A particle in a polyomino of 19 squares

· · · A ·
B C D E F
G H I J K
L M N O P
Q R S · ·

A to S are unit squares. Bound the lowest eigenvalue λ of the continuum −∇² in the lettered region, with ψ = 0 on its walls. How is the kinetic energy shared between the directions?

Bounds, including the ranges in percent, are rounded outwards (lower ones down, upper ones up). Gaps and those ranges come from the printed bounds.

Enlarging the region lowers λ, so the enclosing 5×5 box gives λ ≥ π²(1/25 + 1/25) ≥ 0.7895. Rounding it into a disc of the same area 19 also lowers it (Faber–Krahn), so λ ≥ 2.4048²π/19 ≥ 0.9562. Along a wall-to-wall chord of length ℓ, the kinetic energy is at least π²/ℓ² per unit probability. Summed over the axis-parallel chords through a point, 1/ℓ² is 1/25 + 1/16 = 41/400 in B, C, D, E, G, H, I, J, L, M, N and O; 1/25 + 1/9 = 34/225 in F, K and P; 1/16 + 1/9 = 25/144 in Q, R and S; 1/16 + 1 = 17/16 in A. So λ ≥ 41π²/400 ≥ 1.011.

The inscribed 5×3 rectangle BCDEFGHIJKLMNOP gives λ ≤ 34π²/225 ≤ 1.492. A better trial state mixes the normalized ground states of two rectangles, each extended by zero: u₁ on BCDEFGHIJKLMNOP (5×3, level 1.492) and u₂ on BCDGHILMNQRS (3×4, level 1.714). Where they overlap, (∫uᵢuⱼ, ∫∇uᵢ·∇uⱼ) is (0.652, 0.661) for u₁u₂. These are rounded to the safe side, and ψ = 5u₁ + 3u₂ has ∫ψ² ≥ 53.56 and ∫|∇ψ|² ≤ 72.556, so λ ≤ 1.355.

Hersch's method gives each shared edge its own number p, and adds p∫ψ² over that edge to the energy on one side and −p∫ψ² on the other, which changes nothing in total. Each square then separates into intervals with these Robin coefficients at their ends (∞ at walls), and λ is at least the lowest square's level. The table gives each interval's two coefficients and its ground state, with rounded constants and coordinates measured within the square, and adds up the exact levels, each rounded down.

square | x ends: ground state | y ends: ground state | level ≥
A | (∞, ∞): sin(πx) | (−2.96, ∞): sinh(2.94(1−y)) | 9.869 − 8.665 = 1.204
B | (∞, −0.83): sin(0.702x) | (−0.76, ∞): sin(0.828(1−y)) | 0.492 + 0.686 = 1.178
C | (0.83, −0.16): cos(0.661x − 0.90) | (−0.74, ∞): sin(0.861(1−y)) | 0.436 + 0.740 = 1.176
D | (0.16, 0.02): cos(0.416x − 0.37) | (−0.64, ∞): sin(1.00(1−y)) | 0.172 + 1.005 = 1.177
E | (−0.02, 1.09): cos(0.873x + 0.023) | (−0.56, 2.96): sin(0.638(1−y) + 0.21) | 0.761 + 0.407 = 1.168
F | (−1.09, ∞): sinh(0.524(1−x)) | (−0.46, ∞): sin(1.21(1−y)) | −0.275 + 1.455 = 1.180
G | (∞, −0.81): sin(0.741x) | (0.03, 0.76): cos(0.798y − 0.038) | 0.548 + 0.637 = 1.185
H | (0.81, −0.12): cos(0.692x − 0.86) | (0.09, 0.74): cos(0.834y − 0.11) | 0.478 + 0.694 = 1.172
I | (0.12, 0.3): cos(0.631x − 0.19) | (0.22, 0.64): cos(0.877y − 0.25) | 0.398 + 0.768 = 1.166
J | (−0.3, 0.94): sin(0.542(1−x) + 0.52) | (0.39, 0.56): cos(0.935y − 0.40) | 0.294 + 0.874 = 1.168
K | (−0.94, ∞): sin(0.422(1−x)) | (0.63, 0.46): cos(0.996y − 0.56) | 0.177 + 0.992 = 1.169
L | (∞, −0.8): sin(0.759x) | (0.81, −0.03): cos(0.771y − 0.81) | 0.576 + 0.594 = 1.170
M | (0.8, 0.01): cos(0.799x − 0.79) | (0.83, −0.09): cos(0.728y − 0.85) | 0.637 + 0.529 = 1.166
N | (−0.01, 0.73): cos(0.755x + 0.013) | (1.36, −0.22): sin(0.776y + 0.52) | 0.570 + 0.602 = 1.172
O | (−0.73, 0.95): sinh(0.665(1−x) + 0.87) | (∞, −0.39): sin(1.27y) | −0.443 + 1.622 = 1.179
P | (−0.95, ∞): sin(0.385(1−x)) | (∞, −0.63): sin(1.02y) | 0.148 + 1.031 = 1.179
Q | (∞, −0.78): sin(0.795x) | (∞, −0.81): sin(0.741y) | 0.631 + 0.548 = 1.179
R | (0.78, 0.06): cos(0.828x − 0.76) | (∞, −0.83): sin(0.702y) | 0.685 + 0.492 = 1.177
S | (−0.06, ∞): sin(1.53(1−x)) | (∞, −1.36): sinh(1.08y) | 2.345 − 1.161 = 1.184

Hence λ ≥ 1.166, set by I and M. Subdividing tightens this. Each row below uses the optimal p on its grid for the lower bound, and Rayleigh–Ritz with piecewise biquadratic functions for the upper one. Graded parts grow as 1:3:5:… from both ends.

parts per side | numbers p | functions | lower | upper | gap/upper | time
1 | 28 | 57 | 1.172 | 1.219 | 3.9% | 10 ms
2 equal | 132 | 265 | 1.189 | 1.214 | 2.1% | 20 ms
4 equal | 568 | 1137 | 1.200 | 1.212 | 0.99% | 60 ms
8 equal | 2352 | 4705 | 1.2057 | 1.2107 | 0.41% | 0.3 s
8 graded | 2352 | 4705 | 1.2076 | 1.2103 | 0.22% | 0.2 s
16 graded | 9568 | 19137 | 1.20941 | 1.21015 | 0.061% | 1.3 s

The certificate's 1.166 closes 78% of the gap between the chords' 1.011 and the upper bound 1.21015.

Let T be the ground state's kinetic energy along the x axis. Multiplying that term by t is the same as dividing lengths along the axis by √t, and the new level is at most 1.21015 + (t − 1)T.

t | lower | upper | hence
0.25 | 0.80706 | 0.80772 | T ≤ 0.538
0.64 | 1.0296 | 1.0308 | T ≤ 0.502
0.81 | 1.1162 | 1.1174 | T ≤ 0.495
1.21 | 1.3080 | 1.3094 | T ≥ 0.465
1.44 | 1.4135 | 1.4150 | T ≥ 0.462
4 | 2.5066 | 2.5082 | T ≥ 0.432

With 1.20941 ≤ λ ≤ 1.21015, T is 38% to 41% of λ along x (the best trial state has 39.6%).